Casimir bounds for spins 1 on a polyhedron of 4 triangles, 2 quadrilaterals and 4 pentagons

All 12 sites have spin s = 1. H = Σ J Sᵢ·Sⱼ over 20 bonds:
J = 1 on the path 1–2–…–12, 1–7, 1–8, 2–5, 3–9, 4–11, 6–12, 7–12, 8–10, 10–12
Bound E₀, the lowest of its 531,441 energies, by splitting H into solvable pieces.

Bounds are rounded outwards (lower ones down, upper ones up). Gaps, the slack and its shares come from the printed numbers.

If H is a sum of pieces, E₀ is at least the sum of their lowest eigenvalues. S(A) sums the spins on the sites A, so S(A)² = Σ s(s+1) + 2Σ Sᵢ·Sⱼ. Two such spins of sizes a and b, coupled to c (written a ⊗ b → c), have S(A)·S(B) = [c(c+1) − a(a+1) − b(b+1)]/2. Images are under the 8 symmetries generated by (3 5)(6 9)(7 8)(10 12) and (1 6)(2 5)(3 4)(8 12)(9 11).

Minimizing each bond, E₀ ≥ −20×1×(1 + 1) = −40. That would need S₇·S(1,6,8,12) = −4×2 = −8, below its minimum −5.

A star is a site with some of its neighbours. A linear program shares the couplings among stars:
  0.5 S₇·S(1,6,8,12) ≥ −0.5×1×(4 + 1) = −2.5; likewise S₈·S(1,7,9,10), S₁₀·S(8,9,11,12) and S₁₂·S(6,7,10,11)
  0.5 S₁·S(2,7,8) ≥ −0.5×1×(3 + 1) = −2; likewise S₆·S(5,7,12), S₉·S(3,8,10) and S₁₁·S(4,10,12)
  0.5 S₂·S(1,3,5) ≥ −0.5×1×(3 + 1) = −2; likewise S₃·S(2,4,9), S₄·S(3,5,11) and S₅·S(2,4,6)
Pairs in several pieces get their full J: 2×0.5 = 1 on 1–2, 1–7, 2–3, 7–8 (and pairs equivalent by symmetry). So E₀ ≥ −4×2.5 − 4×2 − 4×2 = −26. No weights do better: ⟨Sᵢ·Sⱼ⟩ = −2 on 1–2, 3–9, 4–11, 5–6; −1 on 1–7, 1–8, 2–3, 2–5, 3–4, 4–5, 6–7, 6–12, 8–9, 9–10, 10–11, 11–12; −1.5 on 7–8, 7–12, 8–10, 10–12 obeys all such inequalities at this energy. But it makes S(1,7,8)² = 6 + 2×(−2×1 − 1.5) = −1, below its minimum 0.

Adding triangles:
  0.5 S(1,7,8)² ≥ 0; likewise S(6,7,12)², S(8,9,10)² and S(10,11,12)²
  0.5 S₂·S(1,3) ≥ −0.5×1×(2 + 1) = −1.5 [8 images]
Pairs in several pieces get their full J: 2×0.5 = 1 on 1–2, 2–3 (and pairs equivalent by symmetry). Subtract the squares' s(s+1) terms, 6×2 = 12. So E₀ ≥ −8×1.5 − 12 = −24. Bicliques such as S(2,4)·S(3,5) gain nothing.

S(A)², S(B)² and S(A)·S(B) commute, so mixed pieces are solvable too, bonded or not:
  −0.02 S(1,2,11)·S(6,7,12) + 0.008 S(1,2,11)² + 0.007 S(6,7,12)² is least at 3 ⊗ 3 → 6: −0.02×9 + 0.008×12 + 0.007×12 = 0 [8 images]
  −0.152 S(1,7,8)·S(10,11,12) + 0.058 S(1,7,8)² + 0.058 S(10,11,12)² is least at 0 ⊗ 0 → 0: −0.152×0 + 0.058×0 + 0.058×0 = 0 [2 images]
  −0.044 S₂·S(3,6,7,8,9) + 0.01 S(3,6,7,8,9)² is least at 1 ⊗ 2 → 3: −0.044×2 + 0.01×6 = −0.028 [8 images]
  −0.036 S(1,2)·S(3,4,9) + 0.016 S(1,2)² + 0.01 S(3,4,9)² is least at 2 ⊗ 3 → 5: −0.036×6 + 0.016×6 + 0.01×12 = 0 [8 images]
  0.44 S₇·S(1,6,8,12) + 0.076 S(1,6,8,12)² is least at 1 ⊗ 2 → 1: 0.44×(−3) + 0.076×6 = −0.864 [4 images]
  0.264 S₁·S(2,7,8) + 0.044 S(2,7,8)² is least at 1 ⊗ 3 → 2: 0.264×(−4) + 0.044×12 = −0.528 [4 images]
  0.56 S₂·S(1,3,5) + 0.08 S(1,3,5)² is least at 1 ⊗ 3 → 2: 0.56×(−4) + 0.08×12 = −1.28 [4 images]
  0.008 S₁·S₁₁ ≥ −0.008×1×(1 + 1) = −0.016; likewise S₆·S₉
  −0.176 S₂·S₄ ≥ −0.176×1×1 = −0.176; likewise S₃·S₅
Pairs in several pieces get their full J: 0.56 + 0.264 + 2×0.032 + 4×0.02 + 2×0.016 = 1 on 1–2; 0.16 + 0.02 − 0.02 − 2×0.036 − 2×0.044 = 0 on 1–3; 2×0.02 + 2×0.016 − 2×0.036 = 0 on 1–4; 0.152 − 4×0.02 − 2×0.036 = 0 on 1–6; 0.44 + 0.264 + 0.152 + 0.116 + 2×0.02 + 2×0.014 − 2×0.02 = 1 on 1–7; 0.152 + 2×0.02 − 2×0.02 − 0.152 = 0 on 1–10; 4×0.02 + 4×0.016 + 0.008 − 0.152 = 0 on 1–11; 2×0.56 + 2×0.02 − 2×0.036 − 2×0.044 = 1 on 2–3; 2×0.16 − 4×0.036 − 0.176 = 0 on 2–4; 0.088 + 0.02 − 0.02 − 2×0.044 = 0 on 2–7; 0.02 − 0.02 = 0 on 2–10; 2×0.44 + 0.116 + 0.088 + 2×0.02 + 2×0.014 − 0.152 = 1 on 7–8; 2×0.152 − 2×0.152 = 0 on 7–10 (and pairs equivalent by symmetry). Subtract the squares' s(s+1) terms, 4.656×2 = 9.312. So E₀ ≥ −8×0.028 − 4×0.864 − 4×0.528 − 4×1.28 − 2×0.016 − 2×0.176 − 9.312 = −20.608.

Any state's mean energy bounds E₀ from above. A collinear state with 2, 4, 6, 7, 9, 10 down frustrates 1–8, 6–7, 9–10, 11–12 and gives −16×1 + 4×1 = −12. In a coupled state Sᵢ acts as gᵢS(A) (projection theorem), with g = 1 at first. Joining A to B adds the energy K times the product S(A)·S(B), where K = Σ J gᵢgⱼ over the bonds between them:
  Align S(2,7) to 2: g = 1/2.
  Align S(3,8) to 2: g = 1/2.
  Align S(4,10) to 2: g = 1/2.
  Align S(5,12) to 2: g = 1/2.
  S₁ with S(2,7), 1 ⊗ 2 → 1: product (2 − 2 − 6)/2 = −3, K = 2×1×(1/2) = 1, energy −3; g scales by (2 − 3)/2 = −1/2 and 3/2.
  S(5,12) with S₆, 2 ⊗ 1 → 1: product (2 − 6 − 2)/2 = −3, K = 2×1×(1/2) = 1, energy −3; g scales by (6 − 3)/2 = 3/2 and −1/2.
  S(3,8) with S₉, 2 ⊗ 1 → 1: product (2 − 6 − 2)/2 = −3, K = 2×1×(1/2) = 1, energy −3; g scales by (6 − 3)/2 = 3/2 and −1/2.
  S(3,8,9) with S(5,6,12), 1 ⊗ 1 → 2: product (6 − 2 − 2)/2 = 1, K = 0, energy 0; g scales by 1/2 and 1/2.
  S(4,10) with S₁₁, 2 ⊗ 1 → 1: product (2 − 6 − 2)/2 = −3, K = 2×1×(1/2) = 1, energy −3; g scales by (6 − 3)/2 = 3/2 and −1/2.
  S(1,2,7) with S(3,5,6,8,9,12), 1 ⊗ 2 → 1: product (2 − 2 − 6)/2 = −3, K = 1×(−1/2)×(3/8) + 4×1×(3/8)×(3/4) + 1×(−1/4)×(3/4) = 0.75, energy −2.25; g scales by (2 − 3)/2 = −1/2 and 3/2.
  S(1,2,3,5…9,12) with S(4,10,11), 1 ⊗ 1 → 0: product (0 − 2 − 2)/2 = −2, K = 4×1×(9/16)×(3/4) + 1×(−3/8)×(3/4) + 1×(−1/2)×(9/16) = 1.125, energy −2.25.
So E₀ ≤ −4×3 − 2×2.25 = −16.5, with S = 0.

method | certified E₀ | relative gap to −17.518
20 bonds | ≥ −40.000 | 128%
+ 76 stars | ≥ −26.000 | 48%
+ 4 triangles | ≥ −24.000 | 37%
+ 2 bicliques | ≥ −24.000 | 37%
42 pieces as above | ≥ −20.608 | 18%
best mixed pieces found on pairs, ≤ 6 connected sites, stars or bicliques (0.1 s) | ≥ −20.408 | 16%
SDP, ⟨O†O⟩ ≥ 0 for O linear in the spins (13 moments, <0.1 s) | ≥ −24.393 | 39%
SDP, O quadratic (330 moments, 0.3 s) | ≥ −18.485 | 5.5%
collinear | ≤ −12.000 | 31%
coupled | ≤ −16.500 | 5.8%
matrix-product state (80 multiplets kept, S = 0, 1 s) | ≤ −17.518 | 0

Uncertified ⟨Sᵢ·Sⱼ⟩, averaged over images, in the matrix-product state (coupled state in brackets): −1.399 (−1.500) on 1–2, −0.410 (−0.469) on 1–7, −1.098 (−0.844) on 2–3, −1.064 (−0.844) on 7–8. The last split's slack, −17.518 + 20.608 = 3.09, divides among its pieces by how far their means in that state (from unrounded correlations) exceed their minima:
piece | mean | minimum | share with images
0.264 S₁·S(2,7,8) + 0.044 S(2,7,8)² | −0.394 | −0.528 | 17%
−0.152 S(1,7,8)·S(10,11,12) + 0.058 S(1,7,8)² + 0.058 S(10,11,12)² | 0.26 | 0 | 17%
−0.02 S(1,2,11)·S(6,7,12) + 0.008 S(1,2,11)² + 0.007 S(6,7,12)² | 0.059 | 0 | 15%
−0.036 S(1,2)·S(3,4,9) + 0.016 S(1,2)² + 0.01 S(3,4,9)² | 0.049 | 0 | 13%
0.44 S₇·S(1,6,8,12) + 0.076 S(1,6,8,12)² | −0.772 | −0.864 | 12%
−0.044 S₂·S(3,6,7,8,9) + 0.01 S(3,6,7,8,9)² | 0.015 | −0.028 | 11%
0.56 S₂·S(1,3,5) + 0.08 S(1,3,5)² | −1.197 | −1.28 | 11%
−0.176 S₂·S₄ | −0.136 | −0.176 | 3%
0.008 S₁·S₁₁ | 0.004 | −0.016 | 1%